Counting the levels of the tanh-regularized Coulomb potential

In the continuum in three dimensions, H = −½∇² + V(r) in atomic units, with V(r) = −tanh(2r)/r. For E = −0.0053, −0.009 and −0.021, limit the number N(ℓ) of levels below E with angular momentum ℓ, and the total Σ(2ℓ + 1)N(ℓ).

Limits and their constants are rounded outwards to the digits shown (lower ones down, upper ones up), before being turned into whole counts. The tables' limits and the percentages come from the printed numbers.

In t = ln r, N(ℓ) counts the levels of −d²/dt² − q below −λ², where λ = ℓ + ½ and q = r²(E − V)/0.5. At E = −0.0053, q = 2r tanh(2r) − 0.0106r², which peaks at r ≈ 94 and vanishes at 189. As q ≤ 94.34 ≤ 10.5², only ℓ ≤ 9 can count (Hardy). Each nodal interval needs its own share of ∫q₊^p dt, where q₊ = max(q, 0) (Bargmann for p = 1, otherwise Glaser–Martin–Grosse–Thirring):
∫q₊ dt ≈ 187.9861, times 1/2, gives N ≤ 93.994/λ
∫q₊² dt ≈ 11866, times 3/16, gives N ≤ 2225/λ³
∫q₊⁴ dt ≈ 7.2420×10⁷, times 945/8192, gives N ≤ 8355000/λ⁷
∫√q₊ dt ≈ 29.411, times 2/π, gives N ≤ 18.73, as V is monotonic (Calogero–Cohn)
Solvable wells in t, with y ∝ r^b, give both limits. Morse's c + A(2y − y²) has ⌈(√A − √(λ² − c))/|b| − ½⌉ levels. A negative count means none. Interval arithmetic proves:
(a) Aimed at ℓ = 0, y = r/94 allows q ≥ −0.28 + 94(2y − y²), so N ≥ ⌈9.195 − √(λ² + 0.28)⌉.
(b) Aimed at ℓ = 6, y = r/94 allows q ≤ 3.39 + 91(2y − y²), so N ≤ ⌈9.040 − √(λ² − 3.39)⌉ for λ² > 3.39.
(c) Aimed at ℓ = 0, y = r/100 allows q ≤ 100(2y − y²), so N ≤ ⌈9.500 − λ⌉.
The table has the three integral limits that depend on λ, which are to be rounded down, and the lettered ones, which are to be rounded up. Then come the range that all the limits prove, Calogero and Cohn's included, and the true N from a validated node count.
ℓ | p=1 | p=2 | p=4 | (a) | (b) | (c) | proved | N
0 | 187.99 | 17800 | 1070000000 | 8.46 | none | 9.00 | 9 | 9
1 | 62.7 | 660 | 489000 | 7.60 | none | 8.00 | 8 | 8
2 | 37.6 | 143 | 13700 | 6.63 | 7.35 | 7.00 | 7 | 7
3 | 26.9 | 51.9 | 1300 | 5.65 | 6.07 | 6.00 | 6 | 6
4 | 20.9 | 24.5 | 224 | 4.66 | 4.94 | 5.00 | 5 | 5
5 | 17.1 | 13.4 | 54.9 | 3.66 | 3.86 | 4.00 | 4 | 4
6 | 14.5 | 8.11 | 17.1 | 2.67 | 2.81 | 3.00 | 3 | 3
7 | 12.6 | 5.28 | 6.26 | 1.67 | 1.77 | 2.00 | 2 | 2
8 | 11.1 | 3.63 | 2.61 | 0.67 | 0.75 | 1.00 | 1 | 1
9 | 9.90 | 2.60 | 1.20 | −0.32 | −0.27 | 0.00 | 0 | 0
The total is exactly 9 + 24 + 35 + 42 + 45 + 44 + 39 + 30 + 17 = 285. For ℓ ≤ 9, Bargmann alone allows 1827, and all the integrals 825. Numerically, as λ rises from ½, N drops at λ ≈ 1.19, 2.21, 3.21, 4.21, 5.21, 6.21, 7.21, 8.21 and 9.21. These have Σλ ≈ 46.87 and Σλ³ ≈ 2211, which are 50% and 99% of their Lieb–Thirring limits, 93.994 and 2225.

At E = −0.009, q = 2r tanh(2r) − 0.018r², which peaks at r ≈ 56 and vanishes at 111. As q ≤ 55.56 ≤ 7.5², only ℓ ≤ 6 can count. The integrals are about 110.42, 4114.5, 8709500 and 22.313, so N ≤ 55.21/λ, 771.5/λ³, 1005000/λ⁷ and 14.21.
(a) Aimed at ℓ = 4, y = r/56 allows q ≥ −1.82 + 57(2y − y²), so N ≥ ⌈7.049 − √(λ² + 1.82)⌉.
(b) Aimed at ℓ = 0, y = r/51 allows q ≥ −0.28 + 51(2y − y²), so N ≥ ⌈6.641 − √(λ² + 0.28)⌉.
(c) Aimed at ℓ = 4, y = r/56 allows q ≤ 0.7 + 55(2y − y²), so N ≤ ⌈6.917 − √(λ² − 0.7)⌉ for λ² > 0.7.
(d) Aimed at ℓ = 0, y = r/60 allows q ≤ 61(2y − y²), so N ≤ ⌈7.311 − λ⌉.
ℓ | p=1 | p=2 | p=4 | (a) | (b) | (c) | (d) | proved | N
0 | 110.5 | 6180 | 129000000 | 5.61 | 5.91 | none | 6.82 | 6–7 | 7
1 | 36.9 | 229 | 58900 | 5.03 | 5.05 | 5.68 | 5.82 | 6 | 6
2 | 22.1 | 49.4 | 1650 | 4.20 | 4.08 | 4.57 | 4.82 | 5 | 5
3 | 15.8 | 17.995 | 157 | 3.29 | 3.10 | 3.52 | 3.82 | 4 | 4
4 | 12.3 | 8.47 | 26.9 | 2.35 | 2.10 | 2.50 | 2.82 | 3 | 3
5 | 10.1 | 4.64 | 6.61 | 1.38 | 1.11 | 1.49 | 1.82 | 2 | 2
6 | 8.50 | 2.81 | 2.06 | 0.41 | 0.11 | 0.48 | 0.82 | 1 | 1
The total, 140, is bracketed by 6 + 18 + 25 + 28 + 27 + 22 + 13 = 139 and 7 + 18 + 25 + 28 + 27 + 22 + 13 = 140.

At E = −0.021, q = 2r tanh(2r) − 0.042r², which peaks at r ≈ 24 and vanishes at 47.6. As q ≤ 23.81 ≤ 5.5², only ℓ ≤ 4 can count. The integrals are about 46.926, 755.17, 293820 and 14.225, so N ≤ 23.47/λ, 141.6/λ³, 33900/λ⁷ and 9.06.
(a) Aimed at ℓ = 3, y = r/24 allows q ≥ −1.24 + 25(2y − y²), so N ≥ ⌈4.500 − √(λ² + 1.24)⌉.
(b) Aimed at ℓ = 0, y = r/22 allows q ≥ −0.38 + 23(2y − y²), so N ≥ ⌈4.295 − √(λ² + 0.38)⌉.
(c) Aimed at ℓ = 0, y = r/24 allows q ≤ 24(2y − y²), so N ≤ ⌈4.399 − λ⌉.
ℓ | p=1 | p=2 | p=4 | (a) | (b) | (c) | proved | N
0 | 46.94 | 1140 | 4340000 | 3.27 | 3.50 | 3.90 | 4 | 4
1 | 15.7 | 41.96 | 1990 | 2.63 | 2.67 | 2.90 | 3 | 3
2 | 9.39 | 9.07 | 55.6 | 1.76 | 1.72 | 1.90 | 2 | 2
3 | 6.71 | 3.31 | 5.27 | 0.82 | 0.74 | 0.90 | 1 | 1
4 | 5.22 | 1.56 | 0.91 | −0.14 | −0.25 | −0.10 | 0 | 0
The total is exactly 4 + 9 + 10 + 7 = 30.